Bazley's bounds for two charged anyons with statistics parameter 1/5 in a trap

Two anyons in a plane gain the phase exp(iπα), α = 1/5, on exchange, and their wavefunction vanishes at contact. They have H = ½(p₁² + p₂² + r₁² + r₂²) + V in oscillator units, with V = 3/r at distance r. E is the second level with relative angular momentum α and an unexcited centre of mass.

Bounds are rounded outwards (lower ones down, upper ones up). Gaps and other percentages come from the printed numbers.

Write the state as f(r) times the free r^(1/5) exp(−r²/4). On f, H = 11/5 + K + V, and means ⟨…⟩ have the weight r^(7/5) exp(−r²/2). Here Krᵏ = k rᵏ − k(k + 2/5) rᵏ⁻², so Kr² = −24/5 + 2r². ⟨Krᵏ⟩ = 0 and ⟨r⟩ = μ = √2 Γ(17/10)/Γ(6/5) ≈ 1.399535 give ⟨r⁻¹⟩ = (5/7)μ, ⟨r²⟩ = 12/5, ⟨r³⟩ = (17/5)μ, ⟨r⁴⟩ = 264/25 and ⟨r⁵⟩ = (459/25)μ.

K has eigenfunctions f₀ = 1 and f₁ = 1 − (5/12)r², at 0 and 2, and ⟨f₁²⟩ = ⟨1 − (5/6)r² + (25/144)r⁴⟩ = 1 − 2 + 11/6 = 5/6. If P projects on the first n, Schwarz's inequality gives Bazley's V ≥ P(PV⁻¹P)⁻¹P. K plus this smaller operator is an n × n matrix with all other levels untouched, so its levels are lower bounds. V⁻¹ = r/3 needs
⟨f₀|r|f₀⟩ = ⟨r⟩ = μ
⟨f₀|r|f₁⟩ = ⟨r − (5/12)r³⟩ = μ − (17/12)μ = −(5/12)μ
⟨f₁|r|f₁⟩ = ⟨r − (5/6)r³ + (25/144)r⁵⟩ = μ − (17/6)μ + (51/16)μ = (65/48)μ.
Normalized, V⁻¹ ≈ [[0.4665, −0.2129], [−0.2129, 0.7581]], which is inverted before rounding.
For n = 2, inverting and adding K gives [[2.4588, 0.6906], [0.6906, 3.5131]], with second eigenvalue 2.98595 + √(0.52715² + 0.6906²) ≈ 3.855 < 4, so E − 11/5 ≥ 3.854.

From above, ⟨1/r − (5/12)r⟩ = (5/7)μ − (5/12)μ = (25/84)μ and ⟨1/r − (5/6)r + (25/144)r³⟩ = (5/7)μ − (5/6)μ + (85/144)μ = (475/1008)μ give the Ritz matrix [[2.999, 1.369], [1.369, 4.374]], with second eigenvalue 3.6865 + √(0.6875² + 1.369²) ≈ 5.218. Here are the bounds on E − 11/5, with gaps relative to V's shift of this level, about 1.94.
n | lower | upper | gap
2 | 3.854 | 5.219 | 70%
3 | 3.888 | 3.990 | 5.3%
4 | 3.902 | 3.971 | 3.6%
8 | 3.922 | 3.953 | 1.6%
16 | 3.932 | 3.947 | 0.77%
32 | 3.9375 | 3.9452 | 0.40%
The last step divides the gap by 0.77/0.40 ≈ 1.9 ≈ 2^0.9, and 83% of the rest is the lower bound's, measured from the middle of the final enclosure. Even functions miss the cusp f′(0)/f(0) = 15/7. Inner projections and Rayleigh–Ritz on 6 powers of r, odd ones included (20 ms), give 3.9438810545 ≤ E − 11/5 ≤ 3.9438810624. Altogether 6.1438810545 ≤ E ≤ 6.1438810624.